A sum of squares for the Hubbard model on a triangle

The operator cᵢσ removes an electron of spin σ, with nᵢσ = c†ᵢσcᵢσ and nᵢ = nᵢ↑ + nᵢ↓. Summing over both spins, over all sites and over the bonds 1–2, 1–3, 2–3, H = −Σ t(c†ᵢσcⱼσ + h.c.) + Σ U nᵢ↑nᵢ↓. There are N particles. Enclose the lowest eigenvalue E₀ for
  (a) t = 2; U = 1; N = 3
  (b) t = 1; U = 6; N = 3

Bounds are rounded outwards (lower ones down, upper ones up). Unless stated otherwise, percentages come from the rounded numbers as printed.

(a) The aim is to write the energy as a constant plus squares A†A, whose means cannot be negative. H is unchanged by complex conjugation, ↑ ↔ ↓ and the site permutations (1 2 3) and (1 2). Average the ground state over the group that these generate, and write ≃ between operators that then have equal means. Then H ≃ −24c†₁↑c₂↑ + 3n₁↑n₁↓. Take
  A₁ = 8c†₁↑ + 8c†₂↑ + 7c†₃↑ − n₁↓c†₁↑
    A₁†A₁ = 177 − 64n₁↑ − 15n₁↓ − 64n₂↑ − 49n₃↑ + 15n₁↑n₁↓ − (64c†₁↑c₂↑ + 56c†₁↑c₃↑ + 56c†₂↑c₃↑ − 8n₁↓c†₁↑c₂↑ − 7n₁↓c†₁↑c₃↑ + h.c.) ≃ 177 − 192n₁↑ − 352c†₁↑c₂↑ + 15n₁↑n₁↓ + 30n₁↑c†₁↓c₂↓
  A₂ = 4 − 3n₂↑ − 2n₃↑ − c†₁↑c₃↑ + c†₁↓c₂↓ + c†₁↓c₃↓ − c†₂↓c₁↓ − c†₃↑c₁↑ − 3c†₃↑c₂↑ − c†₃↓c₁↓ + 6n₃↑n₃↓
    A₂†A₂ = 16 + n₁↑ + 2n₁↓ − 6n₂↑ + n₂↓ − 11n₃↑ + n₃↓ − 2n₁↑n₃↑ − 2n₁↓n₂↓ − 2n₁↓n₃↓ + 3n₂↑n₃↑ + 60n₃↑n₃↓ − 36n₂↑n₃↑n₃↓ + (3c†₁↑c₂↑ − 6c†₁↑c₃↑ − 6c†₂↑c₃↑ + c†₂↓c₃↓ − 2n₁↓c†₂↓c₃↓ + 6n₂↑c†₁↑c₃↑ − 3n₃↑c†₁↑c₂↑ − 6n₃↑c†₁↓c₃↓ − 6n₃↓c†₁↑c₃↑ − 18n₃↓c†₂↑c₃↑ − 3c†₁↓c†₂↑c₃↑c₂↓ + 3c†₁↓c†₂↑c₃↓c₃↑ − 3c†₁↓c†₃↑c₂↓c₂↑ − 3c†₁↓c†₃↑c₃↓c₂↑ + h.c.) ≃ 16 − 12n₁↑ − 16c†₁↑c₂↑ + 60n₁↑n₁↓ − 3n₁↑n₂↑ − 60n₁↑c†₁↓c₂↓ + 2n₁↑c†₂↑c₃↑ − 36n₁↑n₁↓n₂↑
  (Σn − 3) ≃ −3 + 6n₁↑, whose mean is 0
Let W = 2A₁†A₁ + A₂†A₂ + 66(Σn − 3), and compare it with the energy term by term:
operator | coefficient in W | in 30H
c†₁↑c₂↑ | 2·(−352) − 16 = −720 | −720
n₁↑n₁↓ | 2·15 + 60 = 90 | 90
n₁↑ | 2·(−192) − 12 + 66·6 = 0 | 0
n₁↑c†₁↓c₂↓ | 2·30 − 60 = 0 | 0
n₁↑n₂↑ | −3 | 0
n₁↑c†₂↑c₃↑ | 2 | 0
n₁↑n₁↓n₂↑ | −36 | 0
1 | 2·177 + 16 + 66·(−3) = 172 | 0
So 30H ≃ W − 172 + 3n₁↑n₂↑ − 2n₁↑c†₂↑c₃↑ + 36n₁↑n₁↓n₂↑. As ⟨W⟩ ≥ 0 and products of n's have means in [0, 1] and the other terms in [−½, ½], E₀ ≥ (−172 − 1)/30 = −173/30 ≥ −5.7667.

For an upper bound, take the state (unnormalized; a ket lists its sites' occupations 0, ↑, ↓ or 2, and its own creation operators stand in the order of those sites, ↑ before ↓):
  |2↑0⟩ + |20↑⟩ − |↑20⟩ − |↑↑↓⟩ + |↑↓↑⟩ − |↑02⟩ on sites 1, 2 and 3, with ⟨c†₁↑c₂↑⟩ = ⟨c†₁↑c₃↑⟩ = 0, ⟨c†₁↓c₂↓⟩ = ⟨c†₁↓c₃↓⟩ = ⟨c†₂↓c₃↓⟩ = ⟨n₁↑n₁↓⟩ = 1/3, ⟨c†₂↑c₃↑⟩ = 1/2, ⟨n₂↑n₂↓⟩ = ⟨n₃↑n₃↓⟩ = 1/6
This gives −12·(1/3) − 4·(1/2) = −6 from the hopping and 1/3 + 2·(1/6) = 2/3 from the interaction. So ⟨H⟩ = −16/3 ≤ −5.3333.

Hence −5.7667 ≤ E₀ ≤ −5.3333, a gap of 7.2% of the energy that the trial state gains by hopping (6). Numerically (uncertified) E₀ ≈ −5.3621, so the lower bound has 93% of the slack. Of the unrounded lower bound's slack in the ground state, in shares rounded to add up, the squares in turn hold 10%, 64%, and the leftover terms 26%.

(b) Average as before. Then H ≃ −12c†₁↑c₂↑ + 18n₁↑n₁↓. Take
  A₁ = 3c†₁↑ + 10c†₂↑ + 3c†₃↑ − 8n₂↓c†₂↑
    A₁†A₁ = 118 − 9n₁↑ − 100n₂↑ − 96n₂↓ − 9n₃↑ + 96n₂↑n₂↓ − (30c†₁↑c₂↑ + 9c†₁↑c₃↑ + 30c†₂↑c₃↑ − 24n₂↓c†₁↑c₂↑ − 24n₂↓c†₂↑c₃↑ + h.c.) ≃ 118 − 214n₁↑ − 138c†₁↑c₂↑ + 96n₁↑n₁↓ + 96n₁↑c†₁↓c₂↓
  A₂ = 2 − n₁↓ − n₂↓ − n₃↓ + c†₁↑c₂↑ − c†₁↓c₂↓ − c†₃↑c₁↑ − c†₃↓c₁↓ − 2c†₃↓c₂↓ + 8n₃↑n₃↓
    A₂†A₂ = 4 + n₁↑ − 2n₁↓ + n₂↑ + 2n₂↓ − 3n₃↓ − n₁↑n₂↑ − n₁↑n₃↑ + n₁↓n₂↓ + n₁↓n₃↓ − 2n₂↓n₃↓ + 80n₃↑n₃↓ − 16n₁↓n₃↑n₃↓ − 16n₂↓n₃↑n₃↓ + (2c†₁↑c₂↑ − 2c†₁↑c₃↑ + c†₁↓c₂↓ − c†₁↓c₃↓ − 2c†₂↓c₃↓ − n₁↓c†₁↑c₂↑ + n₁↓c†₁↑c₃↑ + 2n₁↓c†₂↓c₃↓ − n₂↓c†₁↑c₂↑ + n₂↓c†₁↑c₃↑ − n₂↓c†₁↓c₃↓ − 8n₃↑c†₁↓c₃↓ − 16n₃↑c†₂↓c₃↓ − n₃↓c†₁↑c₂↑ − 7n₃↓c†₁↑c₃↑ − n₃↓c†₁↓c₂↓ − c†₁↑c†₁↓c₃↓c₂↑ − c†₁↑c†₁↓c₃↑c₂↓ + c†₁↑c†₂↓c₂↑c₁↓ − 2c†₁↑c†₂↓c₃↓c₂↑ − c†₁↑c†₃↓c₃↑c₁↓ − 2c†₁↑c†₃↓c₃↑c₂↓ + 8n₃↑n₃↓c†₁↑c₂↑ − 8n₃↑n₃↓c†₁↓c₂↓ + h.c.) ≃ 4 − n₁↑ − 4c†₁↑c₂↑ + 80n₁↑n₁↓ − 2n₁↑n₂↑ − 64n₁↑c†₁↓c₂↓ − 32n₁↑n₁↓n₂↑
  (Σn − 3) ≃ −3 + 6n₁↑, whose mean is 0
Let W = 2A₁†A₁ + 3A₂†A₂ + 72(Σn − 3):
operator | in W | in 24H
c†₁↑c₂↑ | 2·(−138) + 3·(−4) = −288 | −288
n₁↑n₁↓ | 2·96 + 3·80 = 432 | 432
n₁↑ | 2·(−214) + 3·(−1) + 72·6 = 1 | 0
n₁↑c†₁↓c₂↓ | 2·96 + 3·(−64) = 0 | 0
n₁↑n₂↑ | 3·(−2) = −6 | 0
n₁↑n₁↓n₂↑ | 3·(−32) = −96 | 0
1 | 2·118 + 3·4 + 72·(−3) = 32 | 0
So 24H ≃ W − 32 − n₁↑ + 6n₁↑n₂↑ + 96n₁↑n₁↓n₂↑. Thus E₀ ≥ (−32 − 1)/24 = −11/8 = −1.375.

For an upper bound, take the state:
  2|2↑0⟩ + |20↑⟩ − 2|↑20⟩ − 7|↑↑↓⟩ + 6|↑↓↑⟩ − 2|↑02⟩ + |↓↑↑⟩ + |0↑2⟩ on sites 1, 2 and 3, with ⟨c†₁↑c₂↑⟩ = −3/100, ⟨c†₁↓c₂↓⟩ = 1/10, ⟨c†₁↑c₃↑⟩ = 9/100, ⟨c†₁↓c₃↓⟩ = 17/100, ⟨c†₂↑c₃↑⟩ = 7/25, ⟨c†₂↓c₃↓⟩ = 13/50, ⟨n₁↑n₁↓⟩ = ⟨n₃↑n₃↓⟩ = 1/20, ⟨n₂↑n₂↓⟩ = 1/25
This gives −2·(−3/100) − 2·(1/10) − 2·(9/100) − 2·(17/100) − 2·(7/25) − 2·(13/50) = −87/50 from the hopping and 12·(1/20) + 6·(1/25) = 21/25 from the interaction. So ⟨H⟩ = −9/10 = −0.9.

Hence −1.375 ≤ E₀ ≤ −0.9, a gap of 27% of the energy that the trial state gains by hopping (1.74). Numerically E₀ ≈ −0.9243, so the lower bound has 95% of the slack. The squares hold 52%, 24%, and the leftover terms 24%.